The second heavy-hole miniband of a Ge/SiGe superlattice with seven layers in 17.2 nm

At zero in-plane momentum, a heavy hole's envelope u(z) has H = −(d/dz) p (d/dz) + V, with p = (38.1/m) meV nm² for a relative mass m. These model layers repeat without end:

layer | material | d (nm) | V (meV) | m
1 | Si0.3Ge0.7 | 0.8 | 210 | 0.22
2 | Ge | 3 | 0 | 0.2
3 | Si0.15Ge0.85 | 2.5 | 100 | 0.21
4 | Si0.3Ge0.7 | 1.2 | 210 | 0.22
5 | Ge | 3.5 | 0 | 0.2
6 | Si0.3Ge0.7 | 1.2 | 210 | 0.22
7 | Ge | 5 | 0 | 0.2

Enclose miniband 2 for all Bloch vectors, in meV.

All bounds are rounded outwards (lower ones down, upper ones up). Widths, gaps and percentages come from the printed bounds.

A free (Neumann) cut lets u jump, so it can only lower the levels. A hard (Dirichlet) one forces u = 0, and can only raise them. Neither leaves any dependence on the Bloch vector. Cutting all seven interfaces leaves boxes with levels V + p(jπ/d)², from j = 0 if free and j = 1 if hard. Here p ≈ 173.2, 190.5, 181.4, 173.2, 190.5, 173.2, 190.5 and pπ²/d² ≈ 2671, 208.9, 286.5, 1187, 153.5, 1187, 75.21. Rounded outwards, the free levels start 0, 0, 0 and the hard ones 76, 154, 209.

Cutting through the middles of layers 1, 4 and 6 leaves three wells.

between layers | lowest free levels ≥ | lowest hard levels ≤
1 and 4 | 43.7 | 76.6, 233.4
4 and 6 | 40.3, 175.6 | 86.8
6 and 1 | 24.0, 108.9 | 52.4, 209.7

Sorted, these put miniband 2 in [40.3, 76.6] and miniband 3 above 43.7, which doesn't separate them.

Each level is certified by a count. A layer's solution with end values u and w gives ⟨H − E⟩ = a(u² + w²) − 2buw, where q = √(|E − V|/p), a = pq cot qd and b = pq/sin qd (hyperbolic if E < V). Adding these forms gives an exact Schur complement, a cyclic matrix in which neighbouring interfaces couple by −b (the last by +b if u is antiperiodic). So the levels below E number Σ ⌊qd/π⌋, over layers with E > V, plus that matrix's negative pivots (Wittrick–Williams).

By Floquet theory the bottom of miniband 2 is the second antiperiodic level. At E = 53.2, with p and q unrounded in the later columns:

layer | E − V | q | qd | a | b
1 | −156.8 | 0.9515 | 0.761 | 256.76 | 196.90
2 | 53.2 | 0.5285 | 1.585 | −1.47 | 100.68
3 | −46.8 | 0.5079 | 1.270 | 107.93 | 56.20
4 | −156.8 | 0.9515 | 1.142 | 202.19 | 117.15
5 | 53.2 | 0.5285 | 1.850 | −28.82 | 104.71
6 | −156.8 | 0.9515 | 1.142 | 202.19 | 117.15
7 | 53.2 | 0.5285 | 2.642 | −184.58 | 210.25

From the interface before layer 1, the diagonal is 72.18, 255.29, 106.46, 310.12, 173.37, 173.37, 17.61 and the corner entry 210.25. These rounded entries have pivots 72.2, −282, 142, 288, 126, 86.2, 3.8, of the same signs as the exact ones, so the count is 0 + 1 = 1 and the bottom is above 53.2.

The top of miniband 2 is the second periodic level. At E = 58.6:

layer | E − V | q | qd | a | b
1 | −151.4 | 0.9350 | 0.748 | 255.421 | 197.535
2 | 58.6 | 0.5546 | 1.664 | −9.864 | 106.116
3 | −41.4 | 0.4777 | 1.194 | 104.181 | 57.815
4 | −151.4 | 0.9350 | 1.122 | 200.337 | 117.963
5 | 58.6 | 0.5546 | 1.941 | −41.029 | 113.343
6 | −151.4 | 0.9350 | 1.122 | 200.337 | 117.963
7 | 58.6 | 0.5546 | 2.773 | −273.659 | 293.348

From the interface before layer 1, the diagonal is −18.238, 245.557, 94.317, 304.518, 159.308, 159.308, −73.322 and the corner entry −293.348. These rounded entries have pivots −18.2, 2385, 89.6, 267, 107, 39.5, −0.74, of the same signs as the exact ones, so the count is 0 + 2 = 2 and the top is below 58.6.

Bisecting on the same count gives the levels for each choice of cut:

cut at | bottom ≥ | top ≤ | excess over the last row's width | time
every interface | 0 | 154 | 2800% | –
every barrier | 40.3 | 76.6 | 584% | 0.4 s
middle of layer 1 only | 43.9 | 62.2 | 245% | 0.1 s on average
middle of layer 2 only | 49.8 | 60.4 | 99.6% | –
middle of layer 3 only | 51.01 | 58.86 | 48% | –
middle of layer 4 only | 48.7 | 60.3 | 118% | –
middle of layer 5 only | 53.28 | 62.16 | 67% | –
middle of layer 6 only | 48.0 | 63.5 | 192% | –
middle of layer 7 only | 33.2 | 58.6 | 378% | –
no cut | 53.28 | 58.59 | – | 0.1 s

The free cut in layer 1 loses about 9.4 at the bottom. Adding γu² just after it and subtracting γu² just before it changes nothing in the uncut crystal, but makes the bound 50.97 at γ = 53, 53.27 at γ = 110 and 49.84 at γ = 210 meV nm. These γ are chosen from the uncut crystal's edge state, as about half, once and twice its p(du/dz)/u ≈ 106 there.

With no cut, the bottom is also at most 53.29 and the top at least 58.58, so the width lies in [5.29, 5.31]. Miniband 1 ends in [31.30, 31.31], so the gap below lies in [21.97, 21.99]. Miniband 3 starts in [63.43, 63.44], so the gap above lies in [4.84, 4.86].